Partition function of an Ising antiferromagnet on an antiprism over a 4-gon

Spins σ = ±1 on sites a to h have H = −ΣJσσ′ over 16 bonds.
J = −1: ab, ac, ag, ah, bc, bd, bh, cd, df, ef, fg, fh
J = −2: ce, de, eg, gh
Bound ln Z at kT = 2.

Bounds are rounded outwards (lower ones down, upper ones up), and the gaps between them come from the printed numbers.

As a trial state, keep only the tree ab, ac, bd, ce, df, eg, gh. Correlations multiply along it, with t₁ = tanh(1/2) = 0.4621 and t₂ = tanh(1) = 0.7616, so the other bonds' J⟨σσ⟩ are: ag via ce, t₁t₂²; ah via ceg, −t₁t₂³; bc via a, −t₁²; bh via aceg, t₁²t₂³; cd via ab, t₁³; de via bac, −2t₁³t₂; ef via cabd, t₁⁴t₂; fg via dbace, −t₁⁴t₂²; fh via dbaceg, t₁⁴t₂³. Gibbs–Bogoliubov adds (−t₁² + t₁³ + t₁t₂² − 2t₁³t₂ − t₁t₂³ + t₁⁴t₂ + t₁²t₂³ − t₁⁴t₂² + t₁⁴t₂³)/T to 8 ln 2 + 4 ln cosh(1/2) + 3 ln cosh(1), so ln Z ≥ 7.287. Retuning the tree's correlations gives 7.301, with ab moving most, to −0.34.

If a random tree contains each bond with probability ρ, then H is the mean of tree models with couplings J/ρ, and convexity bounds ln Z from above. With the three trees
ac, bd, bh, cd, ce, df, eg
ab, ah, ce, de, ef, fg, gh
ag, bc, ce, de, eg, fh, gh
equally likely, ln Z ≤ 8 ln 2 + 6 ln cosh(3/2) + ln cosh(1) ≤ 11.112. Weighting all spanning trees by Π|J| makes ρ = |J| times the effective resistance: it runs from about 0.35 on cd to about 0.57 on ce. The unrounded values give 11.126.

Any n sites can hold Σρ ≤ n − 1, and within that limit the best ρ evens out |J|/ρ. The densest part is the whole graph, with Σ|J| = 20 for seven tree bonds. So ln Z ≤ 8 ln 2 + 7 ln cosh(10/7) ≤ 11.085, whatever the signs.

Splitting Z by the relative signs of some spins merges them into one, which feels the sum of their fields. Each line bounds one branch's ln Z with its own best ρ, after any constant ΣJσσ′/T among the merged spins.
d = e: field −b − 3c − 2f − 2g; −1 + 7 ln 2 + 6 ln cosh(3/2) ≤ 8.9847
d = −e: field −b + c + 2g; 1 + 7 ln 2 + 5 ln cosh(6/5) + ln cosh(1) ≤ 9.2543
d = e = h: field −a − 2b − 3c − 3f − 4g; −1 + 6 ln 2 + 2 ln cosh(2) + 3 ln cosh(5/3) ≤ 8.8347
d = e = −h: field a − 3c − f; −1 + 6 ln 2 + ln cosh(3/2) + 2 ln cosh(1) + 2 ln cosh(3/4) ≤ 5.3985
d = −e = h: field −a − 2b + c − f; 1 + 6 ln 2 + 3 ln cosh(7/6) + 2 ln cosh(3/4) ≤ 7.3737
d = −e = −h: field a + c + f + 4g; 1 + 6 ln 2 + ln cosh(2) + 4 ln cosh(1) ≤ 8.2191
d = e = h = g: field −2a − 2b − 3c − 4f; −3 + 5 ln 2 + ln cosh(2) + 3 ln cosh(5/3) ≤ 4.817
d = e = h = −g: field −2b − 3c − 2f; 1 + 5 ln 2 + 2 ln cosh(3/2) + 2 ln cosh(1) ≤ 7.045
d = e = −h = g: field −3c − 2f; −1 + 5 ln 2 + ln cosh(3/2) + ln cosh(1) + 2 ln cosh(3/4) ≤ 4.272
d = e = −h = −g: field 2a − 3c; −1 + 5 ln 2 + 2 ln cosh(3/2) + ln cosh(1) ≤ 4.611
d = −e = h = g: field −2a − 2b + c − 2f; 1 + 5 ln 2 + 3 ln cosh(4/3) + ln cosh(1) ≤ 7.022
d = −e = h = −g: field −2b + c; 1 + 5 ln 2 + 3 ln cosh(1) ≤ 5.768
d = −e = −h = g: field c; 3 + 5 ln 2 + 2 ln cosh(3/4) + ln cosh(1/2) ≤ 7.103
d = −e = −h = −g: field 2a + c + 2f; −1 + 5 ln 2 + 4 ln cosh(1) ≤ 4.201
The table sums Z over these branches and those of further splits, giving each its own retuned tree for the lower bound. The spins are picked greedily for the upper bound, in an untimed search. Gaps are relative to ln Z − 8 ln 2, which by enumeration is 2.205.
spins merged | ln Z ≥ | ln Z ≤ | gap | time
de | 7.454 | 9.822 | 107% | 0.08 s
deh | 7.633 | 9.425 | 81% | 0.1 s
dehg | 7.674 | 8.335 | 30% | 0.2 s
dehgb | 7.723 | 7.935 | 9.6% | 0.2 s

Of eight rings of 3 bonds, all are frustrated; of ten rings of 4 bonds, none is frustrated. Enumeration gives the levels −10 (×4), −8 (×12), −6 (×34), −4 (×34), … and ln Z = 7.750. Bethe's choice ρ = 1 gives 8.722, which the bounds already show to be too high. At other temperatures, without branching, ln Z is bounded as follows.
T | tree ≥ | exact | reweighted ≤
8 | 5.68 | 5.74 | 5.99
4 | 6.06 | 6.23 | 7.20
1 | 11.47 | 11.85 | 20.72
1/2 | 21.38 | 21.44 | 40.70